Quantum Max Cut on a graph with 7 vertices and 12 edges

On 7 qubits, hᵢⱼ = (1 − SWAPᵢⱼ)/2 projects on a singlet. Bound the top eigenvalue λ of Σ hᵢⱼ over the 12 edges 1–2, 1–3, 1–4, 2–3, 2–4, 3–4, 4–5, 4–6, 4–7, 5–6, 5–7, 6–7.

Bounds are rounded outwards (lower ones down, upper ones up). Percentages come from the printed bounds, and the share of λ that the matching achieves is rounded down.

Any state's score bounds λ from below. A maximum cut, {1,3,6,7} | {2,4,5}, misses 1–3, 2–4, 4–5, 6–7, and scores 8/2 as a product state. Singlets on the matching 1–3, 4–7, 5–6 leave 1/4 on the other edges, and score 3 + 9/4 = 5.25.

From above, a star of d edges has Σh ≤ (d+1)/2, so the positive parts of 2⟨h⟩ − 1 form a fractional matching. Its dual, yᵢ + yⱼ ≥ 1 with y = 1/2 on every vertex, gives λ ≤ (12 + 3.5)/2 = 7.75.

Squares of Hermitian operators are nonnegative, and expand by h² = h and {hᵢⱼ, hᵢₖ} = (hᵢⱼ + hᵢₖ − hⱼₖ)/2. Images are under the 72 symmetries generated by (2 3), (6 7), (5 6), (1 2) and (1 5)(2 6)(3 7).
  (3 − 2(h₁₂ + h₁₃ + h₂₃))² = 9 − 6(h₁₂ + h₁₃ + h₂₃), weight 1, 2 images
  (3 − 2(h₁₂ + h₁₄ + h₂₄))² = 9 − 6(h₁₂ + h₁₄ + h₂₄), weight 1, 6 images
The weighted sum is ≥ 0, with constant 2×9 + 6×9 = 72. Each coefficient of −h should reach 12:
  1–2, 1–3, 2–3, 5–6, 5–7, 6–7: 2×6 = 12
  1–4, 2–4, 3–4, 4–5, 4–6, 4–7: 2×6 = 12
So λ ≤ 72/12 = 6.

Diagonalization certifies 5.49999 ≤ λ ≤ 5.50001. Measured from the lower end, the stars are 41% off and these squares 9.1%. At level k of a hierarchy, a semidefinite program finds the best sum of squares of degree-k polynomials in Paulis or swaps:
  Pauli level 1 (3 moments): λ ≤ 6.0001, 9.1% off
  swap level 1 (9 moments): λ ≤ 5.5640, 1.2% off
  Pauli level 2 (9 moments): λ ≤ 5.50001, <0.001% off
  swap level 2 (14 moments): λ ≤ 5.50001, <0.001% off

Uncertified ⟨h⟩ at swap level 1 (in brackets, one of several top eigenstates, symmetrized), for one edge of each symmetry class: 0.50 (0.50) on 1–2, 0.43 (0.42) on 1–4.

Total spin 7/2 scores 0. For each lower total spin S, the top eigenvalue, and its bound from swap level 1 with ⟨hS²⟩ = S(S+1)⟨h⟩ imposed:
  S = 5/2, irrep [6,1], dimension 7 − 1 = 6: 3.5; bound 3.501
  S = 3/2, irrep [5,2], dimension 21 − 7 = 14: 4.5; bound 4.722
  S = 1/2, irrep [4,3], dimension 35 − 21 = 14: 5.5; bound 5.501
Only S = 1/2 has a bound reaching λ.

By the printed squares alone, the matching achieves 5.25/6 ≥ 87.5% of λ.